Temple's bound as a function of the coupling for a quadratic-plus-quartic potential in two dimensions

(a) A particle in two dimensions has H = −∇² + V with V = r² + gP and P = r⁴ + 8r² (ħ²/2m = 1). E₀ is its lowest energy. Enclose E₀ by explicit functions of a small g ≥ 0.
(b) As in (a), with P = r⁴ + 4r².
(c) As in (a), with P = r⁴ + 2r².

Bounds are rounded outwards (lower ones down, upper ones up). Percentage gaps come from the rounded numbers as printed.

(a) The ground state has no node, so work among radial states. Here ∇²ψ = ψ″ + ψ′/r, with weight r.

At g = 0, φ = e^(−r²/2) has energy 2 and the next level is 6. As P ≥ 0, the next level stays at or above 6. Averaging over the normalized φ², ⟨rⁿ⁺²⟩/⟨rⁿ⟩ = (n + 2)/2, so ⟨r²⟩ = 1, ⟨r⁴⟩ = 2, ⟨r⁶⟩ = 6, ⟨r⁸⟩ = 24, ⟨r¹⁰⟩ = 120, ⟨r¹²⟩ = 720, ⟨r¹⁴⟩ = 5040 and ⟨r¹⁶⟩ = 40320. Then
  ⟨P⟩ = ⟨r⁴ + 8r²⟩ = 2 + 8 = 10
  ⟨P²⟩ = ⟨r⁸ + 16r⁶ + 64r⁴⟩ = 24 + 96 + 128 = 248
so for g < 2/5, Temple's inequality puts E₀ between η = 2 + 10g and η − 148g²/(4 − 10g).

The state ψ = (1 + gh)φ with h = −r⁴/8 − 5r²/2 + 11/4 has ⟨h⟩ = 0 and cancels the first order, leaving (H − η)ψ = g²Rφ with R = (P − 10)h = −r⁸/8 − 7r⁶/2 − 16r⁴ + 47r² − 55/2. Here
  ⟨h²⟩ = ⟨r⁸/64 + 5r⁶/8 + 89r⁴/16 − 55r²/4 + 121/16⟩ = 3/8 + 15/4 + 89/8 − 55/4 + 121/16 = 145/16
  ⟨R⟩ = ⟨−r⁸/8 − 7r⁶/2 − 16r⁴ + 47r² − 55/2⟩ = −3 − 21 − 32 + 47 − 55/2 = −73/2
  ⟨hR⟩ = ⟨r¹²/64 + 3r¹⁰/4 + 333r⁸/32 + 49r⁶/2 − 2529r⁴/16 + 198r² − 605/8⟩ = 45/4 + 90 + 999/4 + 147 − 2529/8 + 198 − 605/8 = 1217/4
  ⟨R²⟩ = ⟨r¹⁶/64 + 7r¹⁴/8 + 65r¹²/4 + 401r¹⁰/4 − 529r⁸/8 − 2623r⁶/2 + 3089r⁴ − 2585r² + 3025/4⟩ = 630 + 4410 + 11700 + 12030 − 1587 − 7869 + 6178 − 2585 + 3025/4 = 94653/4
So the squared norm is N = 1 + 145g²/16, and the form of H − η is q = 1217g³/4 − 73g²/2. With Δ = 4 − 10g, Temple's inequality reads (Δq − g⁴⟨R²⟩)/(ΔN − q) ≤ E₀ − η ≤ q/N while ΔN > q, that is
  (−146g² + 1582g³ − 106823g⁴/4)/(4 − 10g + 291g²/4 − 3159g³/8) ≤ E₀ − η ≤ (1217g³/4 − 73g²/2)/(1 + 145g²/16)
Both sides start with the second-order term −73g²/2.

The earlier formula gives the better lower bound at g = 1/13. At three couplings, the best bounds on E₀ and their gap as a share of the second-order term are
g | lower | upper | numerical (uncertified) | size of that term | gap
1/65 | 2.14600 | 2.14634 | 2.14615 | 0.00864 | 3.9%
1/26 | 2.3347 | 2.3485 | 2.3429 | 0.0540 | 26%
1/13 | 2.498 | 2.696 | 2.630 | 0.216 | 92%

(b) At g = 0, φ = e^(−r²/2) has energy 2 and the next level is 6. As P ≥ 0, the next level stays at or above 6. Averaging over the normalized φ², ⟨rⁿ⁺²⟩/⟨rⁿ⟩ = (n + 2)/2, so ⟨r²⟩ = 1, ⟨r⁴⟩ = 2, ⟨r⁶⟩ = 6, ⟨r⁸⟩ = 24, ⟨r¹⁰⟩ = 120, ⟨r¹²⟩ = 720, ⟨r¹⁴⟩ = 5040 and ⟨r¹⁶⟩ = 40320. Then
  ⟨P⟩ = ⟨r⁴ + 4r²⟩ = 2 + 4 = 6
  ⟨P²⟩ = ⟨r⁸ + 8r⁶ + 16r⁴⟩ = 24 + 48 + 32 = 104
so for g < 2/3, Temple's inequality puts E₀ between η = 2 + 6g and η − 68g²/(4 − 6g).

The state ψ = (1 + gh)φ with h = −r⁴/8 − 3r²/2 + 7/4 has ⟨h⟩ = 0 and cancels the first order, leaving (H − η)ψ = g²Rφ with R = (P − 6)h = −r⁸/8 − 2r⁶ − 7r⁴/2 + 16r² − 21/2. Here
  ⟨h²⟩ = ⟨r⁸/64 + 3r⁶/8 + 29r⁴/16 − 21r²/4 + 49/16⟩ = 3/8 + 9/4 + 29/8 − 21/4 + 49/16 = 65/16
  ⟨R⟩ = ⟨−r⁸/8 − 2r⁶ − 7r⁴/2 + 16r² − 21/2⟩ = −3 − 12 − 7 + 16 − 21/2 = −33/2
  ⟨hR⟩ = ⟨r¹²/64 + 7r¹⁰/16 + 103r⁸/32 − r⁶/4 − 461r⁴/16 + 175r²/4 − 147/8⟩ = 45/4 + 105/2 + 309/4 − 3/2 − 461/8 + 175/4 − 147/8 = 429/4
  ⟨R²⟩ = ⟨r¹⁶/64 + r¹⁴/2 + 39r¹²/8 + 10r¹⁰ − 393r⁸/8 − 70r⁶ + 659r⁴/2 − 336r² + 441/4⟩ = 630 + 2520 + 3510 + 1200 − 1179 − 420 + 659 − 336 + 441/4 = 26777/4
So the squared norm is N = 1 + 65g²/16, and the form of H − η is q = 429g³/4 − 33g²/2. With Δ = 4 − 6g, Temple's inequality reads (Δq − g⁴⟨R²⟩)/(ΔN − q) ≤ E₀ − η ≤ q/N while ΔN > q, that is
  (−66g² + 528g³ − 29351g⁴/4)/(4 − 6g + 131g²/4 − 1053g³/8) ≤ E₀ − η ≤ (429g³/4 − 33g²/2)/(1 + 65g²/16)
Both sides start with the second-order term −33g²/2.

The earlier formula gives the better lower bound at g = 1/10. At three couplings, the best bounds on E₀ and their gap as a share of the second-order term are
g | lower | upper | numerical (uncertified) | size of that term | gap
1/52 | 2.109825 | 2.110054 | 2.109935 | 0.00610 | 3.8%
1/21 | 2.2511 | 2.2602 | 2.2565 | 0.0374 | 24%
1/10 | 2.400 | 2.545 | 2.494 | 0.165 | 88%

(c) At g = 0, φ = e^(−r²/2) has energy 2 and the next level is 6. As P ≥ 0, the next level stays at or above 6. Averaging over the normalized φ², ⟨rⁿ⁺²⟩/⟨rⁿ⟩ = (n + 2)/2, so ⟨r²⟩ = 1, ⟨r⁴⟩ = 2, ⟨r⁶⟩ = 6, ⟨r⁸⟩ = 24, ⟨r¹⁰⟩ = 120, ⟨r¹²⟩ = 720, ⟨r¹⁴⟩ = 5040 and ⟨r¹⁶⟩ = 40320. Then
  ⟨P⟩ = ⟨r⁴ + 2r²⟩ = 2 + 2 = 4
  ⟨P²⟩ = ⟨r⁸ + 4r⁶ + 4r⁴⟩ = 24 + 24 + 8 = 56
so for g < 1, Temple's inequality puts E₀ between η = 2 + 4g and η − 40g²/(4 − 4g).

The state ψ = (1 + gh)φ with h = −r⁴/8 − r² + 5/4 has ⟨h⟩ = 0 and cancels the first order, leaving (H − η)ψ = g²Rφ with R = (P − 4)h = −r⁸/8 − 5r⁶/4 − r⁴/4 + 13r²/2 − 5. Here
  ⟨h²⟩ = ⟨r⁸/64 + r⁶/4 + 11r⁴/16 − 5r²/2 + 25/16⟩ = 3/8 + 3/2 + 11/8 − 5/2 + 25/16 = 37/16
  ⟨R⟩ = ⟨−r⁸/8 − 5r⁶/4 − r⁴/4 + 13r²/2 − 5⟩ = −3 − 15/2 − 1/2 + 13/2 − 5 = −19/2
  ⟨hR⟩ = ⟨r¹²/64 + 9r¹⁰/32 + 9r⁸/8 − 17r⁶/8 − 99r⁴/16 + 105r²/8 − 25/4⟩ = 45/4 + 135/4 + 27 − 51/4 − 99/8 + 105/8 − 25/4 = 215/4
  ⟨R²⟩ = ⟨r¹⁶/64 + 5r¹⁴/16 + 13r¹²/8 − r¹⁰ − 239r⁸/16 + 37r⁶/4 + 179r⁴/4 − 65r² + 25⟩ = 630 + 1575 + 1170 − 120 − 717/2 + 111/2 + 179/2 − 65 + 25 = 6003/2
So the squared norm is N = 1 + 37g²/16, and the form of H − η is q = 215g³/4 − 19g²/2. With Δ = 4 − 4g, Temple's inequality reads (Δq − g⁴⟨R²⟩)/(ΔN − q) ≤ E₀ − η ≤ q/N while ΔN > q, that is
  (−38g² + 253g³ − 6433g⁴/2)/(4 − 4g + 75g²/4 − 63g³) ≤ E₀ − η ≤ (215g³/4 − 19g²/2)/(1 + 37g²/16)
Both sides start with the second-order term −19g²/2.

The earlier formula gives the better lower bound at g = 1/9. At three couplings, the best bounds on E₀ and their gap as a share of the second-order term are
g | lower | upper | numerical (uncertified) | size of that term | gap
1/46 | 2.082856 | 2.083024 | 2.082940 | 0.00449 | 3.7%
1/18 | 2.1948 | 2.2023 | 2.1994 | 0.0293 | 26%
1/9 | 2.305 | 2.403 | 2.368 | 0.117 | 84%